The 3dδ level of BH⁵⁺ at R = 0.8 bohr

An electron in ℝ³ has H = −½Δ − 5/r_A − 1/r_B in atomic units, with A and B fixed 0.8 apart. In ξ = (r_A+r_B)/0.8 and η = (r_B−r_A)/0.8, 3dδ has axial angular momentum m = 2, no node in ξ and no node in η. We enclose the 3dδ eigenvalue E.

Bounds are rounded outwards (lower ones down, upper ones up). Gaps and percentages come from the printed numbers, unless stated otherwise.

At R = 0 the level is the 3d state of charge 6, at −2. At large R, 3dδ becomes A's n = 3 parabolic state with n₁ = 0, n₂ = 0, at −25/18. The united-atom series −2 + (8/63)R² estimates −1.919, without proof.

With E = −(25/8)p², 2r_Ar_B(H−E) splits into
X = −∂(ξ²−1)∂ + 4/(ξ²−1) + p²(ξ²−1) − 4.8ξ on ξ > 1 and Y = −∂(1−η²)∂ + 4/(1−η²) + p²(1−η²) − 3.2η on |η| < 1.
Let α be X's lowest eigenvalue, and β Y's lowest. Both grow with p, and they cancel at the p of 3dδ. So any p and λ with α ≥ λ ≥ −β prove E ≥ −(25/8)p², and the reverse inequalities prove the reverse.

For a lower bound take p = 0.79 and λ = −6.25, and put ν = 4.8/2p = 240/79 and x = 1.58(ξ−1). Expand in Laguerre functions, f = x e^(−x/2) Σ cₖLₖ⁽²⁾(x), whose squared norms go as the binomials C(k+2,2). X is the diagonal 3.16(k+3/2) − ν(ν−1) − 4.8, plus D†D with D = x d/dx + x/2 − 161/79, minus 3.16/(x+3.16). D†D is a sum of squares that link neighbouring k. The last term is −1 plus more squares, since f²x/(x+3.16) is the minimum of (f−d)² + xd²/3.16 over a second series d with coefficients dₖ. Dropping the squares that reach k ≥ 2 can only lower X + 6.25. It leaves a diagonal tail ≥ 5.31 and this form, exact in the proof and rounded here:
−1.001c₀² + 6.476c₁² + (1.038c₀ + 3c₁)² + (c₀ − d₀)² + 3(c₁ − d₁)² + 0.9494(d₀ − d₁)².
Gaussian elimination, here and below on the exact form, gives the pivots 1.95 (d₀), 0.563 (c₀), 3.07 (d₁), 1.23 (c₁). Each negative one counts an eigenvalue under λ, and with no negative pivot, α ≥ −6.25.

On series Σ (2l+1)uₗPₗ⁽²⁾(η) of associated Legendre functions, Y − 6.25 has the form Σ C(l+2,4)[(2l+1)(l²+l−9.45)uₗ² + 3.2(l+3)(uₗ−uₗ₊₁)² + 0.6241(l+3)(l+4)(uₗ−uₗ₊₂)²/(2l+3)]. Dropping the squares that reach l ≥ 6 leaves a tail ≥ 32.55 and this symmetric 4×4 band matrix:
l | diagonal | to l+1 | to l+2 | pivot
2 | 1.425 | −16 | −2.675 | 1.42
3 | 215.8 | −96 | −14.56 | 36.1
4 | 1859 | −336 | – | 1414
5 | 8262 | – | – | 8151
With no negative pivot, β ≥ 6.25 and E ≥ −(25/8)(0.79)² ≥ −1.951.

For an upper bound keep every square, but set the coefficients with k ≥ 2 or l ≥ 6 to zero, which can only raise α and β. At p = 0.785, λ = −6.3 and ν = 480/157, X + 6.3 gives
−1.080c₀² + 6.180c₁² + (1.057c₀ + 3c₁)² + 3(0.05732c₁)² + (c₀ − d₀)² + 3(c₁ − d₁)² + 0.9554(d₀ − d₁)² + 3.822d₁²,
which is about −0.92 at (d₀, c₀, d₁, c₁) = (3, 6, 0, −1), so α < −6.3. Y − 6.3 gives Σ C(l+2,4)[(2l+1)(l²+l−9.5)uₗ² + 3.2(l+3)(uₗ−uₗ₊₁)² + 0.616225(l+3)(l+4)(uₗ−uₗ₊₂)²/(2l+3)], which is about −0.065 at (u₂, u₃, u₄, u₅) = (11, 1, 0, 0). So β < 6.3 and E < −1.925.

Keeping N Laguerre and L Legendre terms, and tuning p, gives these bounds on E. The spreads are the distances between the two bounds on α, and on β, at the true p.
N | L | α spread | β spread | lower | upper | gap/(−E) | time
0 | 0 | – | – | −3.28 | none | – | 6 ms
2 | 2 | 0.0003 | 0.7 | −2.10 | −1.93 | 8.8% | 8 ms
2 | 4 | 0.0003 | 0.0003 | −1.93537 | −1.93523 | 0.0072% | 7 ms
3 | 6 | 1×10⁻⁵ | 1×10⁻⁸ | −1.9352568 | −1.9352542 | 0.00013% | 7 ms
4 | 6 | 1×10⁻⁶ | 1×10⁻⁸ | −1.93525529 | −1.93525507 | 1.1×10⁻⁵% | 7 ms
5 | 6 | 1×10⁻⁷ | 1×10⁻⁸ | −1.935255167 | −1.935255135 | 1.7×10⁻⁶% | 10 ms
The first row, with no squares, solves 6p + 2.4/p − 5.76/p² = 3. With long cuts but one whole group of squares omitted, the bound is −2.75 without 3.2(1−η) (42% too low), −2.06 without p²(1−η²) (6.4% too low), −2.06 without D†D (6.4% too low) and −2.05 without the differences of the dₖ (5.9% too low). The estimate −1.919 was 0.84% too high.

Uncertified, the eigenfunctions of X and Y for 3dδ have ⟨ξ⟩ = 3.618, ⟨ξ²⟩ = 14.98, ⟨η⟩ = 0.152 and ⟨η²⟩ = 0.160. So ⟨1/r_A⟩ = (5/2)(3.618 + 0.152)/(14.98 − 0.160) = 0.636, ⟨1/r_B⟩ = (5/2)(3.618 − 0.152)/(14.98 − 0.160) = 0.585. Their unrounded values give ⟨−½Δ⟩ = 1.83 and, by the virial theorem, dE/dR = 0.13.

Going through the united atom's n = 3 shell, cuts that reach a gap of 0.01% before rounding give:
level | ξ, η nodes | p | N | L | E
3sσ | 2, 0 | 0.75 | 5 | 5 | [−1.7801, −1.7799]
3pσ | 1, 1 | 0.81 | 3 | 6 | [−2.0619, −2.0617]
3pπ | 1, 0 | 0.77 | 4 | 5 | [−1.8687, −1.8684]
3dσ | 0, 2 | 0.82 | 3 | 6 | [−2.1047, −2.1045]
3dπ | 0, 1 | 0.80 | 4 | 5 | [−2.0201, −2.0198]
3dδ | 0, 0 | 0.79 | 2 | 4 | [−1.9354, −1.9352]
This proves 3dσ < 3pσ < 3dπ < 3dδ < 3pπ < 3sσ.